Pairing of 12 active neutrons in the sd and f7/2 orbits above ¹⁶O: quasi-spin bounds

Above a frozen core, the model keeps four levels (d5/2, s1/2, d3/2, f7/2) at ε = 0, 0.9, 5.1, 10 MeV, with room for Ω = 3, 1, 2, 4 time-reversed pairs. All 12 neutrons are paired (seniority 0). With p_j pairs in level j, and S₊ = Σ S_j₊ creating a pair in any state,
H = 1.8 p₂ + 10.2 p₃ + 20 p₄ − G S₊S₋, G = 1 MeV.
Bound the lowest energy E in this sector.

Bounds are rounded outwards (lower ones down, upper ones up), and the terms that go into them to the safe side. Gaps come from the printed numbers, unless stated otherwise.

The levels are quasi-spins 3/2, 1/2, 1, 2, with S_j₊S_j₋ = p_j(Ω_j − p_j + 1). The Fermi sea p = (3, 1, 2, 0) gives E ≤ 22.2 − 1·(3·1 + 1·1 + 2·1) = 16.2. The total quasi-spin is ≤ 5, so its Casimir gives S₊S₋ ≤ 6·5 = 30 and E ≥ 22.2 − 1·30 = −7.8. The state φ that attains 30 fills each level to 3/5, and has energy (3/5)·102.2 − 30 ≤ 31.32.

Schur complement. The state φ draws 6 of 10 places without replacement, so its energy variance is (6·4/9)·[1811.32/10 − (102.2/10)²] ≤ 204.49. Orthogonal to φ the quasi-spin is ≤ 4, so S₊S₋ ≤ 5·4 and H ≥ 22.2 − 1·20 = 2.2. The lower root of (31.32 − E)(2.2 − E) = 204.49 gives E ≥ −3.65.

Pair vibrations (RPA). Close the lowest three levels, with six pairs and energy 22.2. Let b = S_j₋/√Ω_j above and S_j₊/√Ω_j below. Then b†b is at most the number of excitations and [b, b†] ≤ 1, so Bogoliubov's sum of squares for true bosons, if stable, still bounds H from below. Give the bosons the coupling 0.66, and bound the other 0.34 of G by the Casimir. The modes solve
3/z + 1/(z − 1.8) + 2/(z − 10.2) + 4/(20 − z) = 1/0.66.
At z = 13.636 the left side is at most 0.22001 + 0.08449 + 0.58208 + 0.62854 < 1/0.66, so this chemical potential is stable, and the roots below that are ≤ 1.051, 3.314 and 13.636. Their shifts from the closed levels give the zero-point energy, so E ≥ 22.2 − (1.051 − 0) − (3.314 − 1.8) − (13.636 − 10.2) − 0.34·30 ≥ 5.99.

Cauchy–Schwarz. Here the hole ordering S₊S₋ = S₋S₊ + 2 does better. With weights w = 0.166, 0.061, 0.253, 0.52 of sum 1, S₋S₊ ≤ Σ S_j₋S_j₊/w_j, so H ≥ Σ f_j(p_j) − 2 with convex f_j:
f₁ = −(1/0.166)(p + 1)(3 − p), increments −6.02, 6.02, 18.07
f₂ = 1.8 p − (1/0.061)(p + 1)(1 − p), increments 18.19
f₃ = 10.2 p − (1/0.253)(p + 1)(2 − p), increments 10.20, 18.11
f₄ = 20 p − (1/0.52)(p + 1)(4 − p), increments 16.15, 20.00, 23.85, 27.69
The 6 smallest increments end at 18.11 (next: 18.19) and give p = (3, 0, 2, 1), so E ≥ 0 − 16.394 + 20.4 + 8.461 − 2 ≥ 10.46.

Two-level pieces. Write H as a sum of three pieces, each with one step of the spectrum and a share of G, so that E is at least the sum of their minima. With q pairs above level k, a piece is tridiagonal in q, for two quasi-spins that Perron–Frobenius makes maximal.
k | piece | quasi-spins | q | lowest ≥
1 | 1.8 q − 0.01 S₊S₋ | 3/2, 7/2 | 3 to 6 | 5.217
2 | 8.4 q − 0.27 S₊S₋ | 2, 3 | 2 to 6 | 12.551
3 | 9.8 q − 0.72 S₊S₋ | 3, 2 | 0 to 4 | −7.181
Piece 1 has diagonal (5.22, 7, 8.82, 10.68) and off-diagonal −0.01·(√48, √60, 6). Shifted by −5.217, its pivots are 0.00300, 0.183, 3.57, 5.5 > 0.
Piece 2 has diagonal (13.02, 20.34, 28.74, 38.22, 48.78) and off-diagonal −0.27·(√48, √72, √60, √24). Shifted by −12.551, its pivots are 0.469, 0.328, 0.187, 2.34, 35 > 0.
Piece 3 has diagonal (−4.32, −0.28, 6.64, 16.44, 29.12) and off-diagonal −0.72·(√24, √60, √72, √48). Shifted by 7.181, its pivots are 2.86, 2.55, 1.63, 0.784, 4.6 > 0.
Summing all three, E ≥ 10.58.

The projected BCS state (S₁₊ + 0.91 S₂₊ + 0.48 S₃₊ + 0.11 S₄₊)⁶|0⟩/6! has a squared norm of about 0.0738, the t⁶ coefficient of (1 + t)³ (1 + 0.8281 t) (1 + 0.2304 t)² (1 + 0.0121 t)⁴. It has ⟨p⟩ ≈ 2.89, 0.958, 1.71, 0.438 and, from unrounded values, Σ 2ε_j⟨p_j⟩ ≤ 27.9288 and ⟨S₊S₋⟩ ≥ 15.075, so E ≤ 27.9288 − 1·15.075 ≤ 12.854. Barta's least and greatest local energies Hψ/ψ for a converged ψ > 0 (20 components, 10 ms) give 12.758 ≤ E ≤ 12.759, with ⟨p⟩ ≈ 2.89, 0.955, 1.70, 0.457. That upper bound is a gain of 3.441 MeV on the sea, of which this projected state misses 2.8%.

The column G = 1 gives the gap from each lower bound above to 12.759, as a share of that gain. The other two use their own gains, and retuned, unrounded bounds.
method | G = 0.25 | G = 1 | G = 4 | time
Casimir | 4935% | 597% | 55% | <1 ms
Schur | 6968% | 477% | 14% | <1 ms
bosons | 5.9% | 197% | 33% | 80 ms
Cauchy–Schwarz | 0.40% | 67% | 51% | 40 ms
two-level pieces | 62% | 63% | 1.9% | 40 ms